Spin conditions in density-matrix bounds: mercaptonitrene (HSN), (6e, 6o)

The model geometry, chosen for the triplet, is Cs, with these bond lengths in Å: N–S 1.65; S–H 1.36. Angle: H–S–N 98°. H is the Coulomb Hamiltonian of 6 electrons in the 6 natural orbitals of a CASSCF/cc-pVDZ solution, averaged equally over ³A″ and ¹A′, with 9 inner orbitals (7 a′, 2 a″) kept full. This finite model is defined by its integrals in double precision, and its lower bounds say nothing about the continuum.

Orbitals (Cs labels; main atomic weights):
1 (a′): σ(S–H); S 3p 58%, H 1s 32%
2 (a′): σ(N–S); N 2p 50%, S 3p 40%
3 (a′): N 2p
4 (a″): π*(N–S); N 2p 85%, S 3p 14%
5 (a′): σ*(N–S); S 3p 41%, N 2p 35%
6 (a′): σ*(S–H); H 1s 45%, S 3p 42%

The determinant Φ with occupations |221100⟩ and unpaired spins up lies at −452.4798 hartree. E is H's lowest triplet eigenvalue, in millihartree (mEh) from there, and −E will be called the correlation energy. How much does each way of imposing the spin tighten the lower bound, and can the bounds order the triplet and the singlet of this H?

Energy bounds are rounded outwards (lower ones down, upper ones up). The gaps and percentages that follow come from the printed numbers.

⟨H⟩ is linear in the one- and two-electron density matrices (the moments), so its minimum under conditions that every state obeys is a lower bound, here certified in interval arithmetic. The minimizing moments are called the optimum. With annihilators a, occupations n = a†a and their total N, ⟨B†B⟩ ≥ 0 for any linear combination B of monomials aa (D), a†a† (Q) or a†a (G). For aaa (T1) or a†aa (T2), the three-electron terms cancel in ⟨B†B + BB†⟩ ≥ 0. T2′ is ⟨B†B + CC†⟩ ≥ 0, where C is of type a†aa and B adds single annihilators to it.

Full CI (99 ³A″ functions) gives a state Ψ with the leading weights |221100⟩ 0.967, |201120⟩ 0.0092, |021102⟩ 0.0055, |211110⟩ 0.0038, |111102⟩ 0.0023, |111120⟩ 0.0017 and occupations 1.976, 1.967, 1.000, 1.000, 0.032, 0.025. Ψ proves E ≤ −42.346 and is numerically exact, so a lower bound's gap to that is its own slack. The lowest singlet (¹A′, led by |222000⟩ 0.895, |220200⟩ 0.077) is at most −2.540, the lowest quintet (⁵A″, led by |211110⟩ 0.584, |121101⟩ 0.178) is at most 463.8 and the lowest septet (⁷A″, led by |111111⟩ 1.00) is at most 968.8.

With only ⟨X(N − 6)⟩ = 0, for X = 1 or a†a, every spin is admitted. ⟨X(S_z − 1)⟩ = 0 admits every S ≥ 1. ⟨S²⟩ = 2 on spin-averaged moments admits mixtures, such as 2/3 singlet and 1/3 quintet (2/3×0 + 1/3×6 = 2). Those trial states give 2/3×(−2.540) + 1/3×463.8 ≈ 152.9, which is above E, so this mixture does no harm. One can also fix ⟨S²⟩ together with any S_z of the triplet. In the top component, S_z = 1, which is Ψ's and has 4 ↑ and 2 ↓ electrons, ⟨S₋S₊⟩ = 2 − 1×2 = 0, so ⟨XS₊⟩ = 0 as well.

Lower bounds on E, with gaps over the correlation energy (– was not run):
imposed | moments | DQG | DQG+T1 | DQG+T1+T2′ | seconds | ⟨S²⟩ at DQG
no spin | 237 | −52.60 (24%) | −45.06 (6.4%) | −42.586 (0.57%) | 0.1/0.3/0.7 | 1.96
S², averaged | 237 | −52.44 (24%) | −43.941 (3.8%) | −42.585 (0.56%) | 0.06/0.1/0.6 | 2.00
S_z = 1 alone | 578 | −44.38 (4.8%) | −42.528 (0.43%) | – | 0.4/0.6 | 2.00
S², S_z = 0 | 578 | −51.03 (21%) | −43.667 (3.1%) | – | 0.4/0.6 | 2.00
S², S_z = 1, S₊ | 578 | −44.276 (4.6%) | −42.524 (0.42%) | −42.359 (0.031%) | 0.4/0.7/3.7 | 2.00

The top component closes 81% of the averaged DQG gap. In a true triplet, the projection theorem gives that component's n↑, n↓ = n/2 ± 1/2 ⟨s·S⟩ for an orbital with occupation n and spin s. At the DQG optima (uncertified):
orbital | n↑, n↓ in Ψ | top component | averaged n | averaged ⟨s·S⟩ | implied n↑, n↓
1 | 0.990, 0.987 | 0.989, 0.985 | 1.971 | 0.004 | 0.988, 0.984
2 | 0.985, 0.982 | 0.984, 0.981 | 1.959 | −0.002 | 0.979, 0.981
3 | 0.995, 0.005 | 0.994, 0.006 | 1.001 | 0.983 | 0.992, 0.009
4 | 0.999, 0.001 | 0.999, 0.001 | 0.999 | 1.014 | 1.007, −0.008
5 | 0.017, 0.015 | 0.018, 0.015 | 0.041 | 0.001 | 0.021, 0.020
6 | 0.014, 0.010 | 0.016, 0.011 | 0.028 | 0.001 | 0.015, 0.014
No triplet has n₄↑ = 1.007 or n₄↓ = −0.008.

Even in the top component, the DQG optimum violates T1, for example on orbitals 1 [σ(S–H)], 2 [σ(N–S)], 3 [N 2p], 5 [σ*(N–S)] and 6 [σ*(S–H)]. Take B₁ = a₆↑a₃↓a₂↑ and B₂ = a₆↑a₅↑a₁↓ (braces are anticommutators).
rounded mean of | Ψ | DQG
{B₁†, B₁} = n₂↑n₃↓n₆↑ + (1−n₂↑)(1−n₃↓)(1−n₆↑) = 1 − n₂↑ − n₃↓ − n₆↑ + n₂↑n₃↓ + n₂↑n₆↑ + n₃↓n₆↑ | 0.01383 | 0.01452
{B₂†, B₂} = n₁↓n₅↑n₆↑ + (1−n₁↓)(1−n₅↑)(1−n₆↑) | 0.00157 | 0.00067
{B₁†, B₂} = [n₆↑ + (1−n₆↑)]a†₂↑a†₃↓a₅↑a₁↓ = a†₂↑a†₃↓a₅↑a₁↓ | −0.00280 | −0.00377
In the last column the cross term's size exceeds the Cauchy–Schwarz limit √(0.01452×0.00067) = 0.00312. For B = B₁ + 3B₂, ⟨B†B + BB†⟩ = 0.01452 + 9×0.00067 − 6×0.00377 = −0.00207, against 0.01116 in Ψ. Alone, this 2×2 block gains next to nothing.

There too, the DQG optimum violates T2, for example on orbitals 1 [σ(S–H)] and 4 [π*(N–S)]. For B = a†₁↓a₄↓a₄↑, {B†, B} = (1−n₁↓)n₄↑n₄↓ + n₁↓(1−n₄↑)(1−n₄↓) = n₁↓ − n₁↓n₄↑ − n₁↓n₄↓ + n₄↑n₄↓ has the rounded mean 0.00000 in Ψ, but −0.00020 in that optimum. Alone, this inequality gains next to nothing.

With averaged moments, the DQG optimum violates T1, for example on orbitals 2 [σ(N–S)], 4 [π*(N–S)] and 5 [σ*(N–S)]. Take B₁ = a₄↑a₂↓a₂↑ and B₂ = a₅↑a₄↓a₂↑.
rounded mean of | averaged Ψ | DQG
{B₁†, B₁} = n₂↑n₂↓n₄↑ + (1−n₂↑)(1−n₂↓)(1−n₄↑) = 1 − n₂↑ − n₂↓ − n₄↑ + n₂↑n₂↓ + n₂↑n₄↑ + n₂↓n₄↑ | 0.4943 | 0.4974
{B₂†, B₂} = n₂↑n₄↓n₅↑ + (1−n₂↑)(1−n₄↓)(1−n₅↑) | 0.0041 | 0.0012
{B₁†, B₂} = [n₂↑ + (1−n₂↑)]a†₂↓a†₄↑a₅↑a₄↓ = a†₂↓a†₄↑a₅↑a₄↓ | 0.0228 | 0.0432
In the last column the cross term's size exceeds the Cauchy–Schwarz limit √(0.4974×0.0012) = 0.0244. For B = B₁ − 8B₂, ⟨B†B + BB†⟩ = 0.4974 + 64×0.0012 − 16×0.0432 = −0.1170, against 0.3919 in the averaged Ψ.

The singlet is bounded with averaged moments and ⟨S²⟩ = 0. With the top component's bounds and the two trial energies, that encloses its height above the triplet.
conditions | singlet ≥ | at least | at most
DQG | −9.51 | −9.51 − (−42.346) = 32.836 | −2.540 − (−44.276) = 41.736
DQG+T1 | −4.57 | −4.57 − (−42.346) = 37.776 | −2.540 − (−42.524) = 39.984
DQG+T1+T2′ | −2.707 | −2.707 − (−42.346) = 39.639 | −2.540 − (−42.359) = 39.819
DQG proves that the triplet is the lower of the two in these orbitals, and the last rung pins the splitting to a width of 0.180, or 0.45% of the trial energies' difference.